Density-matrix bounds for H₂CBH as the B–C bond stretches, (8e, 9o)

The model geometry is planar C2v, with these bond lengths in Å: B–C 1.39; B–H1 1.19; C–H2, C–H3 1.09. Angles: C–B–H1 180°, H2–C–B 122°. From there B–C is set to r = 1.2, 1.39, 1.7, 2, 2.4, 2.8 and 3.5 Å, the pieces moving rigidly. At each point H is the Coulomb Hamiltonian of 8 electrons in the 9 natural orbitals of a ¹A₁ CASSCF/def2-SVP solution, with 3 inner orbitals (3 a₁) kept full. This finite model is defined by its integrals in double precision, and its lower bounds say nothing about the continuum.

Orbitals at 1.39 Å (C2v labels; main atomic weights; outer means beyond the valence shells):
1 (a₁): σ(B–C, C–H); C 2s 49%, H2/H3 1s 23%
2 (a₁): σ(B–C); C 2p 57%, H2/H3 1s 23%
3 (b₂): σ(C–H); C 2p 54%, H2/H3 1s 40%
4 (b₁): π(B–C); C 2p 57%, B 2p 43%
5 (b₁): π*(B–C); B 2p 55%, C 2p 42%
6 (a₁): σ*(C–H); H2/H3 1s 53%, C 2s 31%
7 (b₂): σ*(C–H); H2/H3 1s 58%, C 2p 35%
8 (a₁): σ*(B–C); B 2s 41%, C 2p 23%, C 2s 17%
9 (b₂): partly outer

E(r) is H's lowest singlet eigenvalue, in millihartree (mEh) from −64.173 hartree. The correlation energy will mean its depth below the restricted Hartree–Fock solution of H that is reached from Φ, the closed-shell determinant of these orbitals with most weight in that state. How do the lower bounds hold up along this path, and do MP2 or coupled cluster fall below them?

Energy bounds are rounded outwards (lower ones down, upper ones up), and MP2, CCSD and CCSD(T) energies towards E. The bounds' gaps, and the percentages that follow, come from the printed numbers.

⟨H⟩ is linear in the one- and two-electron density matrices (the moments), so its minimum under conditions that every state obeys is a lower bound, here certified in interval arithmetic. The minimizing moments are called the optimum. With annihilators a, occupations n = a†a and their total N, ⟨B†B⟩ ≥ 0 for any linear combination B of monomials aa (D), a†a† (Q) or a†a (G). For aaa (T1) or a†aa (T2), the three-electron terms cancel in ⟨B†B + BB†⟩ ≥ 0. The moments are spin-invariant, and obey the sum rules ⟨X(N − 8)⟩ = ⟨XS_z⟩ = 0 for X = 1 or a†a.

Full CI gives the trial state Ψ (¹A₁), which is numerically exact, so the gaps below are the lower bounds' own slack.
r | natural occupations | weight of Φ | correlation energy | E ≤
1.2 Å | 1.99 1.97 1.97 1.96 0.04 0.02 0.02 0.01 0.01 | 0.95 | 97.0 | −51.250
1.39 Å | 1.98 1.97 1.97 1.94 0.06 0.02 0.02 0.02 0.01 | 0.94 | 106 | −106.582
1.7 Å | 1.98 1.97 1.96 1.88 0.12 0.04 0.02 0.02 0.01 | 0.90 | 127 | −62.090
2 Å | 1.98 1.97 1.93 1.76 0.24 0.08 0.02 0.02 0.01 | 0.83 | 155 | 12.577
2.4 Å | 1.98 1.97 1.81 1.51 0.48 0.20 0.02 0.02 0.00 | 0.67 | 195 | 90.466
2.8 Å | 1.98 1.97 1.59 1.26 0.74 0.42 0.02 0.02 0.00 | 0.47 | 205 | 131.086
3.5 Å | 1.98 1.97 1.24 1.06 0.94 0.76 0.02 0.02 0.00 | 0.27 | 211 | 150.877

Lower bounds, with each gap as a share of the correlation energy:
r | DQ | DQG | DQG+T1 | DQG+T1+T2
1.2 Å | −550 (514%) | −71.7 (21%) | −58.38 (7.4%) | −51.654 (0.42%)
1.39 Å | −661 (523%) | −129.3 (21%) | −114.40 (7.4%) | −107.096 (0.48%)
1.7 Å | −721 (519%) | −87.3 (20%) | −71.17 (7.1%) | −62.855 (0.60%)
2 Å | −767 (503%) | −13.7 (17%) | 2.14 (6.7%) | 11.464 (0.72%)
2.4 Å | −843 (479%) | 63.8 (14%) | 78.94 (5.9%) | 88.942 (0.78%)
2.8 Å | −890 (498%) | 105.5 (12%) | 119.86 (5.5%) | 129.828 (0.61%)
3.5 Å | −946 (520%) | 128.9 (10%) | 141.46 (4.5%) | 150.231 (0.31%)
mean seconds | 0.1 | 0.2 | 0.6 | 4.6

Next is the DQG optimum, uncertified. An eigenvalue is the least value of a condition's mean square over B with coefficients of norm 1 (– if above −10⁻⁵). At 3.5 Å another singlet is so close that the optimum may resemble a mixture of states.
r | DQG gap | largest difference from Ψ's occupations | T1 eigenvalue | T2 eigenvalue | gap closed by T1
1.2 Å | 20.45 | 0.016 | −0.0075 | −0.014 | 65%
1.39 Å | 22.718 | 0.019 | −0.0091 | −0.015 | 66%
1.7 Å | 25.21 | 0.019 | −0.011 | −0.017 | 64%
2 Å | 26.277 | 0.012 | −0.014 | −0.019 | 60%
2.4 Å | 26.666 | 0.041 | −0.018 | −0.026 | 57%
2.8 Å | 25.586 | 0.053 | −0.027 | −0.043 | 56%
3.5 Å | 21.977 | 0.10 | −0.034 | −0.055 | 57%

At 1.39 Å, Ψ has the leading weights |222200000⟩ 0.936, |222020000⟩ 0.019, |212110010⟩ 0.0053 (digits are occupations of that point's natural orbitals, in order). The DQG optimum violates T1, for example on orbitals 2 [σ(B–C)], 3 [σ(C–H)], 7 [σ*(C–H)] and 9 [partly outer]. Take B₁ = a₇↑a₃↑a₂↑ and B₂ = a₉↑a₃↑a₂↑ (braces are anticommutators).
rounded mean of | Ψ | DQG
{B₁†, B₁} = n₂↑n₃↑n₇↑ + (1−n₂↑)(1−n₃↑)(1−n₇↑) = 1 − n₂↑ − n₃↑ − n₇↑ + n₂↑n₃↑ + n₂↑n₇↑ + n₃↑n₇↑ | 0.0019 | 0.0009
{B₂†, B₂} = n₂↑n₃↑n₉↑ + (1−n₂↑)(1−n₃↑)(1−n₉↑) | 0.0005 | 0.0002
{B₁†, B₂} = [n₂↑n₃↑ − (1−n₂↑)(1−n₃↑)]a†₇↑a₉↑ = −(1 − n₂↑ − n₃↑)a†₇↑a₉↑ | 0.0000 | −0.0030
In the last column the cross term's size exceeds the Cauchy–Schwarz limit √(0.0009×0.0002) = 0.0004. For B = B₁ + B₂, ⟨B†B + BB†⟩ = 0.0009 + 0.0002 − 2×0.0030 = −0.0049, against 0.0024 in Ψ. Alone, this 2×2 block gains next to nothing.

That optimum also violates T2, for example on orbitals 1 [σ(B–C, C–H)], 2 [σ(B–C)] and 4 [π(B–C)]. Take B₁ = a†₂↓a₄↑a₁↑ and B₂ = a†₁↓a₄↑a₂↑.
rounded mean of | Ψ | DQG
{B₁†, B₁} = n₁↑(1−n₂↓)n₄↑ + (1−n₁↑)n₂↓(1−n₄↑) = n₂↓ − n₁↑n₂↓ + n₁↑n₄↑ − n₂↓n₄↑ | 0.0097 | 0.0060
{B₂†, B₂} = (1−n₁↓)n₂↑n₄↑ + n₁↓(1−n₂↑)(1−n₄↑) | 0.0052 | 0.0006
{B₁†, B₂} = −[n₄↑ + (1−n₄↑)]a†₁↑a†₁↓a₂↓a₂↑ = −a†₁↑a†₁↓a₂↓a₂↑ | −0.0028 | −0.0045
In the last column the cross term's size exceeds the Cauchy–Schwarz limit √(0.0060×0.0006) = 0.0019. For B = B₁ + B₂, ⟨B†B + BB†⟩ = 0.0060 + 0.0006 − 2×0.0045 = −0.0024, against 0.0093 in Ψ. Alone, this 2×2 block gains next to nothing.

At 2.4 Å, where the DQG gap is largest in mEh, Ψ has the leading weights |222200000⟩ 0.666, |222020000⟩ 0.178, |221111000⟩ 0.067. The DQG optimum violates T1, for example on orbitals 3 [σ(B–C)], 4 [π(B–C)] and 6 [σ*(B–C)]. Take B₁ = a₄↓a₄↑a₃↑ and B₂ = a₆↓a₆↑a₃↑.
rounded mean of | Ψ | DQG
{B₁†, B₁} = n₃↑n₄↑n₄↓ + (1−n₃↑)(1−n₄↑)(1−n₄↓) = 1 − n₃↑ − n₄↑ − n₄↓ + n₃↑n₄↑ + n₃↑n₄↓ + n₄↑n₄↓ | 0.703 | 0.703
{B₂†, B₂} = n₃↑n₆↑n₆↓ + (1−n₃↑)(1−n₆↑)(1−n₆↓) | 0.004 | −0.002
{B₁†, B₂} = [n₃↑ + (1−n₃↑)]a†₄↑a†₄↓a₆↓a₆↑ = a†₄↑a†₄↓a₆↓a₆↑ | −0.043 | −0.075
The last column's −0.002 for B₂ is already impossible, and the cross term makes it worse. For B = B₁ + 6B₂, ⟨B†B + BB†⟩ = 0.703 − 36×0.002 − 12×0.075 = −0.269, against 0.331 in Ψ. Alone, this 2×2 block gives E ≥ 64.3, closing 1.9% of the gap.

That optimum also violates T2, for example on orbitals 4 [π(B–C)], 5 [π*(B–C)] and 6 [σ*(B–C)]. Take B₁ = a†₄↑a₆↑a₅↑ and B₂ = a†₆↓a₅↑a₄↓.
rounded mean of | Ψ | DQG
{B₁†, B₁} = (1−n₄↑)n₅↑n₆↑ + n₄↑(1−n₅↑)(1−n₆↑) = n₄↑ − n₄↑n₅↑ − n₄↑n₆↑ + n₅↑n₆↑ | 0.705 | 0.716
{B₂†, B₂} = n₄↓n₅↑(1−n₆↓) + (1−n₄↓)(1−n₅↑)n₆↓ | 0.005 | −0.001
{B₁†, B₂} = −[n₅↑ + (1−n₅↑)]a†₆↑a†₆↓a₄↓a₄↑ = −a†₆↑a†₆↓a₄↓a₄↑ | 0.043 | 0.075
The last column's −0.001 for B₂ is already impossible, and the cross term makes it worse. For B = B₁ − 6B₂, ⟨B†B + BB†⟩ = 0.716 − 36×0.001 − 12×0.075 = −0.220, against 0.369 in Ψ. Alone, this 2×2 block gives E ≥ 64.1, closing 1.1% of the gap.

At 3.5 Å, Ψ has the leading weights |222200000⟩ 0.269, |221111000⟩ 0.223, |222020000⟩ 0.221. The DQG optimum violates T1, for example on orbitals 3 [σ(B–C)], 4 [π(B–C)] and 6 [σ*(B–C)]. Take B₁ = a₄↓a₄↑a₃↑ and B₂ = a₆↓a₆↑a₃↑.
rounded mean of | Ψ | DQG
{B₁†, B₁} = n₃↑n₄↑n₄↓ + (1−n₃↑)(1−n₄↑)(1−n₄↓) = 1 − n₃↑ − n₄↑ − n₄↓ + n₃↑n₄↑ + n₃↑n₄↓ + n₄↑n₄↓ | 0.400 | 0.488
{B₂†, B₂} = n₃↑n₆↑n₆↓ + (1−n₃↑)(1−n₆↑)(1−n₆↓) | 0.001 | 0.001
{B₁†, B₂} = [n₃↑ + (1−n₃↑)]a†₄↑a†₄↓a₆↓a₆↑ = a†₄↑a†₄↓a₆↓a₆↑ | −0.008 | −0.086
In the last column the cross term's size exceeds the Cauchy–Schwarz limit √(0.488×0.001) = 0.022. For B = B₁ + 4B₂, ⟨B†B + BB†⟩ = 0.488 + 16×0.001 − 8×0.086 = −0.184, against 0.352 in Ψ. Alone, this 2×2 block gains next to nothing.

MP2, CCSD (iterated from the CISD amplitudes) and CCSD(T) are floating-point values for the same H, on the restricted Hartree–Fock solution that Φ relaxes to. A value below a lower bound is marked with the first rung that shows it. A – means that the method was not run, the reference being too poor, or did not converge. Unmarked values lie above E.
r | HOMO–LUMO gap (hartree) | MP2 | CCSD | CCSD(T)
1.2 Å | 0.74 | −34.4 | −50.35 | −50.95
1.39 Å | 0.66 | −88.2 | −105.53 | −106.17
1.7 Å | 0.48 | −39.9 | −60.60 | −61.23
2 Å | 0.37 | 41.9 | 15.2 | 14.17
2.4 Å | 0.30 | 184.2 | 101.1 | 70.1 < DQG+T1
2.8 Å | 0.31 | 287.7 | 147.8 | 101.6 < DQG
3.5 Å | 0.35 | 319.9 | – | –
CCSD(T) is below this H's exact energy at 2.4 Å and 2.8 Å, at 2.8 Å by at least 129.828 − 101.6 = 28.228 mEh (14% of the correlation energy).

One point's lower bound and another's upper bound enclose E(3.5 Å) − E(1.39 Å), which the trial energies put at 257.459.
conditions | at least | at most | width over that
DQG | 128.9 − (−106.582) = 235.482 | 150.877 − (−129.3) = 280.177 | 17%
DQG+T1 | 141.46 − (−106.582) = 248.042 | 150.877 − (−114.40) = 265.277 | 6.7%
DQG+T1+T2 | 150.231 − (−106.582) = 256.813 | 150.877 − (−107.096) = 257.973 | 0.45%
DQG proves that 1.39 Å is the lowest of these points in this orbital space, whereas DQ cannot rule out 1.2 Å, 1.7 Å, 2 Å, 2.4 Å, 2.8 Å or 3.5 Å.